Weighted cluster bounds for the extended Hubbard model on the pyrochlore lattice at n = 1

Spin-½ electrons move on an infinite three-dimensional lattice with sites A, B, C and D in each cell. Each cell's bonds, with the far end's cell offset in brackets, are A–B, A–C, A–D, B–C, B–D, C–D, B–A(1,0,0), C–A(0,1,0), D–A(0,0,1), B–D(1,0,−1), B–C(1,−1,0), C–D(0,1,−1). Each site has six bonds.

  H = Σ_bonds [−t T_ij + V q_i q_j] + Σ_sites (U/2) q_i²,

with T_ij = Σ_σ (c†_iσ c_jσ + h.c.) and q_i = n_i − 1. Here t = 1, V = 1 and U = 6. There is n = 1 electron per site, and e is the ground-state energy per site. How well do clusters of 2 to 9 sites bound e from below?

Bounds are rounded outwards (lower ones down, upper ones up). Unless stated otherwise, gaps and percentages come from the printed numbers.

Single bonds. Sharing each site's terms equally among its bonds writes H as a sum of two-site operators h.
  12 per cell: h = −T_12 + q_1 q_2 + 0.5(q_1² + q_2²). Its covalent and even ionic singlets form [[0, −2], [−2, 0]]. With N = 0 to 4 electrons the lowest levels are 2, −0.5, −2, −0.5 and 2.
A bond holds N = 2 on average, and that level lies on the levels' lower convex hull, so e ≥ 3 × [−2] = −6.0000.

Upper bounds come from trial states. Uncorrelated sites, filled at random so as to minimize just the on-site terms, have energy 0. A Hartree–Fock state in a doubled cell (local spins up to 0.35, hardly any net spin) gives e ≤ −0.7343. Separate rods holding 17/24 of the bonds, in matrix-product states of bond dimension 50, give e ≤ −0.6146. A gap is the distance from a lower bound to −0.7343, relative to the energy 0.7343 gained over the uncorrelated sites.

Anderson's clusters. Averaging a ground state over the lattice's symmetries keeps its energy and gives equivalent terms equal means. All sites are equivalent. So if a cluster operator h has the same total coefficient, for each type of term, as one cell of H − μ Σ q_i, then 4e = ⟨h⟩, which is at least the lowest level λ of h over all sectors of particle number and Sᶻ. Each bound has its own best μ, and a cluster's means refer to a mixture of the lowest states of h with the right density. The table gives the lower bound on e when each total is shared equally, and when the shares are optimized. Sites are named by position, so B100 is site B of cell (1,0,0).
row | sites | shape | bonds | largest sector | equal weights | optimized | gap | seconds
(a) | A000 B000 C000 | triangle | 3 | 9 | −2.3924 | −2.3924 | 226% | 0.1
(b) | A000 B000 C000 D000 | complete graph | 6 | 36 | −1.4143 | −1.4143 | 93% | <0.1
(c) | A000 B000 C000 D000 A001 | four triangles, one dangling site | 7 | 100 | −1.7361 | −1.3536 | 84% | 0.2
(d) | A001 B001 C001 D001 D010 A011 | five triangles | 9 | 400 | −1.5825 | −1.2931 | 76% | 0.6
(e) | A011 B011 C011 D011 C101 D110 A111 | eight triangles | 12 | 1225 | −1.2890 | −1.1833 | 61% | 1
(f) | A011 B011 C011 D011 A012 C101 D110 A111 | eight triangles, one dangling site | 13 | 4900 | −1.4850 | −1.1823 | 61% | 9
(g) | A011 B011 C011 D011 D020 A021 C101 D110 A111 | nine triangles | 15 | 15876 | −1.4524 | −1.1780 | 60% | 44
With equal weights (c), (d), (f) and (g) each lose to some smaller cluster. Optimized, (e) with 7 sites beats every equal-weight row.

Number the sites as listed, from 1. Row (c) has bonds 12 13 14 23 24 34 45. Its optimized weights, at μ = 1.27, round to
  h = −5.48(T_12 + T_13 + T_23)/3 − 6.05(T_14 + T_24 + T_34)/3 − 0.47 T_45 + 5.79(q_1² + q_2² + q_3²)/3 + 6.04 q_4² + 0.17 q_5² + 0.98(q_1 q_2 + q_1 q_3 + q_2 q_3)/3 + 9.54(q_1 q_4 + q_2 q_4 + q_3 q_4)/3 + 1.48 q_4 q_5 − 3.86(q_1 + q_2 + q_3)/3 − 1.36 q_4 + 0.14 q_5.
With 0, 1, 2, … electrons the lowest levels are about 29.08, 9.30, −2.55, −5.414, −5.417, −5.414, −5.417, −4.51, −3.54, 2.43, 18.92. The proved minimum gives e ≥ −5.4175/4 ≥ −1.3544. A separate certificate, not shown, has less rounded coefficients, and its own minimum over all particle numbers gives −1.3536.

Row (d) has bonds 12 13 14 23 24 34 35 36 56. Its optimized weights, at μ = 1.08, round to
  h = −4.89(T_12 + T_14 + T_24)/3 − 6.52(T_13 + T_23 + T_34)/3 − 0.55(T_35 + T_36)/2 − 0.04 T_56 + 4.22(q_1² + q_2² + q_4²)/3 + 6.29 q_3² + 1.49(q_5² + q_6²)/2 + 3.41(q_1 q_3 + q_2 q_3 + q_3 q_4)/3 + 7.16(q_3 q_5 + q_3 q_6)/2 + 1.43 q_5 q_6 − 3.5(q_1 + q_2 + q_4)/3 − 1.26 q_3 + 0.44(q_5 + q_6)/2.
The levels are about 28.32, 9.04, −1.76, −4.19, −5.170, −5.172, −5.179, −5.173, −4.48, −3.44, −2.41, 3.29, 19.68. The proved minimum gives e ≥ −5.1794/4 ≥ −1.2949. A separate certificate with less rounded coefficients gives −1.2931.

Row (f) has bonds 12 13 14 23 24 26 27 28 34 45 67 68 78. In its certificate, at μ = 0.87, h is the sum over rows of the coefficient times the average of the operators.
operators | equal share | mean at equal shares (uncertified) | optimized coefficient, rounded
T_ij, total −12:
  T_12, T_23 | 2/13 | 1.01 | −2.41
  T_13 | 1/13 | 0.24 | −0.84
  T_14, T_34 | 2/13 | 0.51 | −1.67
  T_24 | 1/13 | 0.48 | −1.18
  T_26, T_27, T_28 | 3/13 | 0.57 | −3.46
  T_45 | 1/13 | 1.60 | −0.03
  T_67, T_68, T_78 | 3/13 | 0.78 | −2.41
q_i², total 12:
  q_1², q_3² | 1/4 | 0.25 | 1.92
  q_2² | 1/8 | 0.45 | 6.07
  q_4² | 1/8 | 0.35 | 1.09
  q_5² | 1/8 | 0.31 | 0
  q_6², q_7², q_8² | 3/8 | 0.29 | 2.92
q_i q_j, total 12:
  q_1 q_2, q_2 q_3 | 2/13 | −0.14 | 3.04
  q_1 q_3 | 1/13 | −0.04 | 0.19
  q_1 q_4, q_3 q_4 | 2/13 | −0.04 | 0.8
  q_2 q_4 | 1/13 | −0.04 | 1.83
  q_2 q_6, q_2 q_7, q_2 q_8 | 3/13 | −0.03 | 5.12
  q_4 q_5 | 1/13 | −0.23 | −0.01
  q_6 q_7, q_6 q_8, q_7 q_8 | 3/13 | −0.11 | 1.03
q_i, total −3.48:
  q_1, q_3 | 1/4 | 0.12 | −0.8
  q_2 | 1/8 | −0.22 | −1.16
  q_4 | 1/8 | −0.01 | −0.41
  q_5 | 1/8 | 0.19 | 0
  q_6, q_7, q_8 | 3/8 | −0.06 | −1.11
The levels are about 27.48, 9.60, 1.28, −1.61, −4.27, −4.728, −4.730, −4.732, −4.732, −4.729, −4.719, −3.59, −2.56, −1.36, −0.24, 5.04, 20.52. The proved minimum gives e ≥ −4.7323/4 ≥ −1.1831. A separate certificate with less rounded coefficients gives −1.1823. Equal weights let ⟨T_45⟩ exceed ⟨T_13⟩ by 1.36, and the optimum brings both to about 0.61. Site 5 ends up nearly unused.

Reweighting (f) gains 0.3027, or 40% of its gap at equal weights. By the unrounded bounds of separate runs, reweighting only T_ij gives 43% of that gain, only q_i q_j gives 20%, only q_i gives 14% and only q_i² gives 10%. Reweighting all but T_ij gives 58%, all but q_i q_j gives 87%, all but q_i gives 90% and all but q_i² gives 54%.

The gap 0.4480 of (f) splits among the terms of H by the difference of their uncertified means:
term | coefficient per site | mean in the bound | in the best trial state | part of the gap
T_ij | −3 | 0.6111 | 0.4653 | 0.4374
q_i² | 3 | 0.2769 | 0.2564 | −0.0615
q_i q_j | 3 | −0.0599 | −0.0359 | 0.0720
These approximate parts add up to 0.4479.

Result: −1.1780 ≤ e ≤ −0.7343, a gap of 60%. The lower bound comes from row (g), by a separate certificate that is not shown.